A donor in a parabolic well and a perpendicular magnetic field

The confinement has ω_z = 0.25, and B = 0.2 lies along z. In effective atomic units and without spin, H = ½(p + A)² + 0.03125z² − 1/r, with A = (−0.1y, 0.1x, 0). Enclose E, the lowest level with L_z = m = −3 and even parity under z → −z, in the 3D continuum.

Bounds, including intermediate ones, are rounded outwards (lower ones down, upper ones up). Gaps and percentages come from the printed numbers.

In this sector H = H₀ − 1/r with H₀ = ½p² + 0.005ρ² + 0.03125z² − 0.3, where ρ² = x² + y². Its transverse frequency is 0.1. Its spectrum in the sector starts at E₀ = 4·0.1 + 0.5·0.25 − 0.3 = 0.225.

Dropping the harmonic terms leaves the Coulomb level n = 4, so E ≥ −1/32 − 0.3. By the diamagnetic inequality, 0.485(p + A)² − 1/r ≥ −0.5/0.97. The rest of H is at least 0.0246, so E ≥ −0.4909. The tangent 0.005ρ² ≥ 0.2568 − 3.29875/ρ² turns |m| = 3 into 1.55 and n into 2.55, so dropping the well in z, E ≥ −0.1201. Giving 0.155p² to the attraction puts its level n = 4 at −0.03125/0.31. Then H₀ − 0.155p² starts at 0.525·√0.69 − 0.3 ≥ 0.1360. Together, E ≥ 0.0351. From above, the trial function r³ e^(−λr) with nℓ = 4f has ⟨H⟩ = 0.5λ² − 0.25λ − 0.3 + 0.178125/λ², and λ = 0.84 gives E ≤ 0.0953.

To prove E ≥ ε, show that H − ε has no negative eigenvalue. For a share t of the kinetic energy, write H − ε = [t(p² + λ²)/2 − 1/r] + W. The bracket is diagonal in the Sturmians, which are Coulomb functions with the common exponent λ and ⟨1/r⟩ = 1. Its entries are tλn − 1, with n = radial nodes + ℓ + 1, so only the first few are negative. If W ≥ 0, then W ≥ WP(PWP)⁻¹PW for any projector P (Aronszajn), and with P on a few Sturmians that leaves a finite matrix. For one function φ, with w = ⟨s, Wφ⟩ on each Sturmian s, the determinant changes sign, so that one negative eigenvalue is lifted, if ⟨φ, Wφ⟩ + Σw²/(tλn − 1) < 0. Sturmians left out of a table have w = 0.

Take t = 0.2331, λ = 1 and ε = 0.0428. Then H₀ − 0.11655p² starts at 0.525·√0.7669 − 0.3 ≥ 0.15975. That is at least ε + tλ²/2 = 0.15935, so W ≥ 0. For the single Sturmian φ with nℓ = 4f,
  Wφ = [3.0676/r − 0.8428 + 0.005ρ² + 0.03125z²]φ.
The table has each operator's element between s and φ at λ = 1. By scaling, w is their sum with the weights −0.8428, 0.005 and 0.03125, plus 3.0676 for s = φ.
s (nℓ) | overlap | ρ² | z² | w | tλn − 1 | w²/(tλn − 1)
4f | 4 | 80 | 10 | 0.40890 | −0.0676 | −2.4734
5f | −√2 | −60√2 | −15√2/2 | 0.43618 | 0.1655 | 1.1496
6f | 0 | 40 | 5 | 0.35625 | 0.3986 | 0.31840
6h | 0 | −8√5 | 8√5 | 0.46957 | 0.3986 | 0.55318
7f | 0 | −4√30/3 | −√30/6 | −0.065042 | 0.6317 | 0.0066969
7h | 0 | 4√15/3 | −4√15/3 | −0.13555 | 0.6317 | 0.029086
The last column and ⟨φ, Wφ⟩ = 0.40890 add up to −0.0075 < 0. That lifts the bracket's only negative entry, so E ≥ 0.0428.

Now P takes all Sturmians with n ≤ N. The upper bound is Rayleigh–Ritz's in the same shells, with its own λ, and both are checked in interval arithmetic.
N | functions | λ | t | lower | upper | gap/binding | seconds, given λ
4 | 1 | 0.95 | 0.248 | 0.0433 | 0.096 | 0.29 | 0.01
5 | 2 | 0.85 | 0.2806 | 0.0438 | 0.080 | 0.20 | 0.01
6 | 4 | 1 | 0.2307 | 0.04512 | 0.0531 | 0.044 | 0.01
8 | 9 | 1.2 | 0.1804 | 0.04540 | 0.04653 | 0.0063 | 0.01
10 | 16 | 1.2 | 0.1803 | 0.045504 | 0.045628 | 6.9e-4 | 0.02
13 | 30 | 1.5 | 0.1285 | 0.0455349 | 0.0455421 | 4.0e-5 | 0.02
17 | 56 | 2 | 0.07913 | 0.04553814 | 0.045538393 | 1.4e-6 | 0.03
23 | 110 | 2 | 0.079 | 0.04553836282 | 0.04553836295 | 7.2e-10 | 0.02
The binding energy obeys 0.17946163705 ≤ E₀ − E ≤ 0.17946163718, and relative gaps use its lower end. The earlier lower bounds fall short of the best upper one by 210% (free atom), 299% (diamagnetic inequality), 92% (tangent), 5.8% (shared kinetic energy) and 1.5% (one-function projection).

Keeping only the lowest angular momenta, at N = 13 and the same λ, with t searched afresh:
max ℓ | its weight in ψ at N = 23 (uncertified) | lower | upper
3 | 0.9415 | 0.0424 | 0.075
5 | 0.0545 | 0.04540 | 0.0487
7 | 0.0037 | 0.045524 | 0.04585
9 | 2.5e-4 | 0.0455337 | 0.045565

The best Ritz function's moments (uncertified), with the first trial's in brackets, are ⟨1/r⟩ ≈ 0.190 (0.210), ⟨ρ²⟩ ≈ 32.2 (28.3) and ⟨z²⟩ ≈ 1.90 (3.54).

Varying a factor on the confining frequencies:
factor | E₀ | binding at least | at most
0.3 | 0.1375 | 0.16972 | 0.16973
0.7 | 0.1875 | 0.17702 | 0.17703
1 | 0.225 | 0.17946 | 0.17947
1.4 | 0.275 | 0.18135 | 0.18136

The sector's lowest level of H + gρ² is concave in g, and its slope is the mean ⟨ρ²⟩. So the chords between lower bounds at ±g and E ≤ 0.04553836295 enclose that mean.
g | lower at g | lower at −g | mean ≥ | ≤
0.002 | 0.10520545835 | −0.02578902013 | 29.8 | 35.7
0.0001 | 0.04874448408 | 0.04230440274 | 32.06 | 32.34
0.00002 | 0.04618178956 | 0.04489382264 | 32.171 | 32.228
The magnetic moment is −dE/dB = 1.5 − 0.05⟨ρ²⟩, so it lies between −0.1114 and −0.1085.